Four electrons on a ring with two barriers

Four electrons (ħ = m = 1) move in the continuum on a ring of circumference 16, with −8 ≤ x ≤ 8, in the potential v(x) = 2χ[−1.25, −0.75] + 2χ[0.5, 1.5], where χ is 1 on its interval and 0 elsewhere. They have the softened Coulomb repulsion w(r) = 1/√(r² + 1) along the chord r = (16/π)|sin(πΔx/16)|. E is the lowest singlet without flux. What does a flux Φ of half a quantum do?

Bounds, including those on w and one-electron levels, are rounded outwards (lower ones down, upper ones up). Gaps come from the printed numbers.

The lowest one-electron levels are:
Φ | orbital | free wavenumber | energy to first order in v | certified at least
0 | 1 | 0 | 0 + 0.188 | 0.023
0 | 2, 3 | ±(1/8)π | 0.077 + 0.188 ± 0.137 | 0.096, 0.211
0 | 4, 5 | ±(1/4)π | 0.308 + 0.188 ± 0.052 | 0.383, 0.561
½ | 1, 2 | ±(1/16)π | 0.019 + 0.188 ± 0.174 | 0.024, 0.094
½ | 3, 4 | ±(3/16)π | 0.173 + 0.188 ± 0.086 | 0.216, 0.371
Dropping w gives E ≥ 2 × 0.023 + 2 × 0.096 = 0.238, and w ≥ w(16/π) ≥ 0.192 for each of six pairs raises that to 1.390.

A preliminary trial state gives E ≤ 2.22. Bazley's inequality w ≥ P[P(w + c)⁻¹P]⁻¹P − c holds for any projection P and shift c > 0. If P keeps the orbital products with energy under the cutoff 2.22 + 6c, all others stay at or above 2.22, and a finite matrix gives the bound. Projected singly, the pairs in the orbitals (1,1,2,2), even or odd under exchange, would trade means for harmonic means:
pair | number | ⟨w⟩ | 1/⟨1/(w + 0.2)⟩ − 0.2
(1,1) even | 1 | 0.464 | 0.386
(1,2) odd | 3 | 0.393 − 0.139 ≈ 0.254 | 0.242
(1,2) even | 1 | 0.393 + 0.139 ≈ 0.532 | 0.452
(2,2) even | 1 | 0.424 | 0.334
First order is about 0.238 + 0.464 + 3 × 0.254 + 0.532 + 0.424 ≈ 2.420. The cutoff 3.42 keeps 558 singlets and gives 2.208. The best trial state's main configurations in the first eight orbitals have these uncertified weights.
orbitals | energy | in that matrix's lowest state | in the best trial state
(1,1,2,2) | 2 × 0.023 + 2 × 0.096 = 0.238 | 0.6557 | 0.6536
(1,2,2,3) | 0.023 + 2 × 0.096 + 0.211 = 0.426 | 0.0861 | 0.0859
(1,1,2,4) | 2 × 0.023 + 0.096 + 0.383 = 0.525 | 0.0593 | 0.0593
(1,1,3,3) | 2 × 0.023 + 2 × 0.211 = 0.468 | 0.0505 | 0.0508
(1,2,3,4) | 0.023 + 0.096 + 0.211 + 0.383 = 0.713 | 0.0330 | 0.0334
(1,2,2,5) | 0.023 + 2 × 0.096 + 0.561 = 0.776 | 0.0172 | 0.0173
(2,2,3,3) | 2 × 0.096 + 2 × 0.211 = 0.614 | 0.0159 | 0.0159
all others | – | 0.0823 | 0.0838

Rayleigh–Ritz gives upper bounds, and gaps are relative to w's effect, 1.97.
c | cutoff | states | lower | upper | gap | time
0.2 | 3.42 | 558 | 2.2086 | 2.2101 | 0.076% | 0.19 s
0.5 | 5.22 | 1445 | 2.20947 | 2.20982 | 0.018% | 1.8 s
At the fixed cutoff 3.42, c = 0.01 gives 2.2081, c = 0.1 gives 2.2084, c = 0.2 gives 2.2086 and c = 0.22 gives only the omitted states' 3.42 − 6 × 0.22 = 2.1. Altogether 2.20947 ≤ E ≤ 2.20982.

The same method encloses the other states.
state | bound without w | main orbitals and weight | lower | upper | minus E
lowest triplet at Φ = 0 | 0.353 | (1,1,2,3), 71% | 2.25500 | 2.25584 | [0.04518, 0.04637]
lowest quintet at Φ = 0 | 0.713 | (1,2,3,4), 93% | 2.40508 | 2.40522 | [0.19526, 0.19575]
lowest singlet at Φ = ½ | 0.236 | (1,1,2,2), 66% | 2.20279 | 2.20315 | [−0.00703, −0.00632]
lowest triplet at Φ = ½ | 0.358 | (1,1,2,3), 71% | 2.26220 | 2.26308 | [0.05238, 0.05361]
lowest quintet at Φ = ½ | 0.705 | (1,2,3,4), 94% | 2.39399 | 2.39415 | [0.18417, 0.18468]
The flux lowers the ground state by between 0.00632 and 0.00703. The ground state is a singlet at both fluxes.

Other repulsions give:
w | ground state at Φ = 0 | at Φ = ½ | shift
0.1/√(r² + 1) | singlet [0.45550, 0.45560] | singlet [0.45260, 0.45270] | [−0.00300, −0.00280]
0.25/√(r² + 1) | singlet [0.76784, 0.76810] | singlet [0.76424, 0.76451] | [−0.00386, −0.00333]
0.5/√(r² + 1) | singlet [1.2666, 1.2680] | singlet [1.2620, 1.2633] | [−0.0060, −0.0033]
1.5/√(r² + 1) | singlet [3.09821, 3.09900] | singlet [3.08995, 3.09079] | [−0.00905, −0.00742]